An electron and a repulsive charge in a disc with a magnetic field: hypervirial bounds

In effective atomic units, H = ½(−i∇ + A)² + 1/r acts in the 2D continuum region r < 1.5, with ψ = 0 at r = 1.5. The vector potential A_φ = r describes a uniform field B = 2. States go as e^(imφ). Use moments of the density to locate E, the lowest level with m = 0, and its force on the wall at r = R = 1.5, meaning −∂E/∂R at fixed potential. Levels are counted within that sector.

Bounds, including intermediate ones, are rounded outwards (lower ones down, upper ones up), and the e at which the search starts is rounded down. Gaps come from the printed numbers.

Here ½(m/r + A_φ)² = ½r². With r = 1.5x and e = 4.5E, u = √r × (radial function) obeys −u″ + Qu = eu, where Q = −(1/4)/x² + 3/x + (81/16)x². Let ∫u² dx = 1 and w = u′(1)². For g(0) = 0, the commutator with g∂ + ∂g gives ⟨Dg⟩ = g(1)w, where Dg = ½g‴ + 2(e − Q)g′ − Q′g. So
  g = x: w = 2e − 3⟨1/x⟩ − (81/4)⟨x²⟩
  g = x²: w = 4e⟨x⟩ + ½⟨1/x⟩ − 9 − (243/8)⟨x³⟩
  g = x³: w = 6e⟨x²⟩ + 4 − 15⟨x⟩ − (81/2)⟨x⁴⟩
  g = x⁴: w = 8e⟨x³⟩ + (27/2)⟨x⟩ − 21⟨x²⟩ − (405/8)⟨x⁵⟩
  g = x⁵: w = 10e⟨x⁴⟩ + 32⟨x²⟩ − 27⟨x³⟩ − (243/4)⟨x⁶⟩
  g = x⁶: w = 12e⟨x⁵⟩ + (125/2)⟨x³⟩ − 33⟨x⁴⟩ − (567/8)⟨x⁷⟩
  g = x⁷: w = 14e⟨x⁶⟩ + 108⟨x⁴⟩ − 39⟨x⁵⟩ − 81⟨x⁸⟩
  g = x⁸: w = 16e⟨x⁷⟩ + (343/2)⟨x⁵⟩ − 45⟨x⁶⟩ − (729/8)⟨x⁹⟩
If Dg > 0 inside and g(1) ≤ 0, the two sides have opposite signs, so no level has that e. Dg is linear in e, so checking two energies excludes all between. The windows below are placed knowing the levels, from local-energy bounds.

Since 1/r + ½r² ≥ 1.5, and the lowest level without it is at least 1.285, E ≥ 2.785. The search therefore starts at e = 12.

g = −x − 4x² − 9x³ + 29x⁴ − 29x⁶ + 14x⁷ has g(1) = 0 and
  x·Dg = e(−2x − 16x² − 54x³ + 232x⁴ − 348x⁶ + 196x⁷) + 1 + (1053/2)x² − (2355/4)x³ − 1691x⁴ + (5667/2)x⁵ − (16113/8)x⁶ + (16443/8)x⁸ − 1134x⁹.
At e = 12 that is 1 − 24x + (669/2)x² − (4947/4)x³ + 1093x⁴ + (5667/2)x⁵ − (49521/8)x⁶ + 2352x⁷ + (16443/8)x⁸ − 1134x⁹, which stays above 0.45 on 0 < x < 1, coming closest near x = 0.74.
At e = 13 that is 1 − 26x + (637/2)x² − (5163/4)x³ + 1325x⁴ + (5667/2)x⁵ − (52305/8)x⁶ + 2548x⁷ + (16443/8)x⁸ − 1134x⁹, which stays above 0.29 on 0 < x < 1, coming closest near x = 0.38.
This excludes 12 ≤ e ≤ 13.

g = −x − 4x² − 3x³ + 5x⁴ + 51x⁵ − 93x⁶ + 56x⁷ − 11x⁸ has g(1) = 0 and
  x·Dg = e(−2x − 16x² − 18x³ + 40x⁴ + 510x⁵ − 1116x⁶ + 784x⁷ − 176x⁸) + 1 + 24x + (225/2)x² + (6189/4)x³ − 7068x⁴ + (18477/2)x⁵ − (34589/8)x⁶ − (10413/4)x⁷ + (52731/8)x⁸ − 4536x⁹ + (8019/8)x¹⁰.
At e = 13 that is 1 − 2x − (191/2)x² + (5253/4)x³ − 6548x⁴ + (31737/2)x⁵ − (150653/8)x⁶ + (30355/4)x⁷ + (34427/8)x⁸ − 4536x⁹ + (8019/8)x¹⁰, which stays above 0.63 on 0 < x < 1, coming closest near x = 0.11.
At e = 13.5 that is 1 − 3x − (207/2)x² + (5217/4)x³ − 6528x⁴ + (32247/2)x⁵ − (155117/8)x⁶ + (31923/4)x⁷ + (33723/8)x⁸ − 4536x⁹ + (8019/8)x¹⁰, which stays above 0.013 on 0 < x < 1, coming closest near x = 0.37.
This excludes 13 ≤ e ≤ 13.5.

g = −x − 3x² + 91x⁴ − 223x⁵ + 193x⁶ − 57x⁷ has g(1) = 0 and
  x·Dg = e(−2x − 12x² + 728x⁴ − 2230x⁵ + 2316x⁶ − 798x⁷) + 3/2 + 27x + (2457/2)x² − (36107/4)x³ + (145397/8)x⁴ − 12525x⁵ − (19071/8)x⁶ + (54189/4)x⁷ − (109431/8)x⁸ + 4617x⁹.
At e = 23 that is 3/2 − 19x + (1905/2)x² − (36107/4)x³ + (279349/8)x⁴ − 63815x⁵ + (407073/8)x⁶ − (19227/4)x⁷ − (109431/8)x⁸ + 4617x⁹, which stays above 0.8 on 0 < x < 1, coming closest near x = 0.31.
At e = 29 that is 3/2 − 31x + (1761/2)x² − (36107/4)x³ + (314293/8)x⁴ − 77195x⁵ + (518241/8)x⁶ − (38379/4)x⁷ − (109431/8)x⁸ + 4617x⁹, which stays above 0.43 on 0 < x < 1, coming closest near x = 0.21.
This excludes 23 ≤ e ≤ 29.

Local-energy bounds show that the lowest level is the only one between e = 13.5 and 23, with the next Δ ≈ 28.1 higher. For each degree of g, linear programs extend chains of excluded windows inwards from those two values until the steps become small, each aimed part of the way to the known level and checked exactly. On what is left, any g with g(1) = 1 puts w between the extremes of Dg.
degree | new windows | e ≥ | e ≤ | gap/Δ | w ≥ | w ≤ | seconds
4 | 0 | 13.5 | 23.0 | 0.34 | 5 | 33 | 0.06
6 | 0 | 13.5 | 23.0 | 0.34 | 11 | 33 | 0.09
8 | 13 | 14.9 | 16.7 | 0.064 | 15.2 | 20.3 | 0.3
10 | 25 | 15.65 | 16.40 | 0.027 | 17.5 | 19.8 | 0.6
12 | 16 | 15.76 | 16.27 | 0.018 | 17.8 | 19.4 | 0.6
14 | 2 | 15.77 | 16.26 | 0.017 | 17.9 | 19.4 | 0.3
16 | 2 | 15.78 | 16.25 | 0.017 | 17.9 | 19.3 | 0.3
The best of these give 3.50 ≤ E ≤ 3.62, and the force w/(2R³) = w/6.75 lies between 2.65 and 2.86.

The eigenfunction has e ≈ 16.00, ⟨1/x⟩ ≈ 2.618, ⟨x⟩ ≈ 0.4904 and ⟨x²⟩ ≈ 0.2749 (uncertified), so the first relation reads w ≈ 32.00 − 7.85 − 5.57 ≈ 18.6.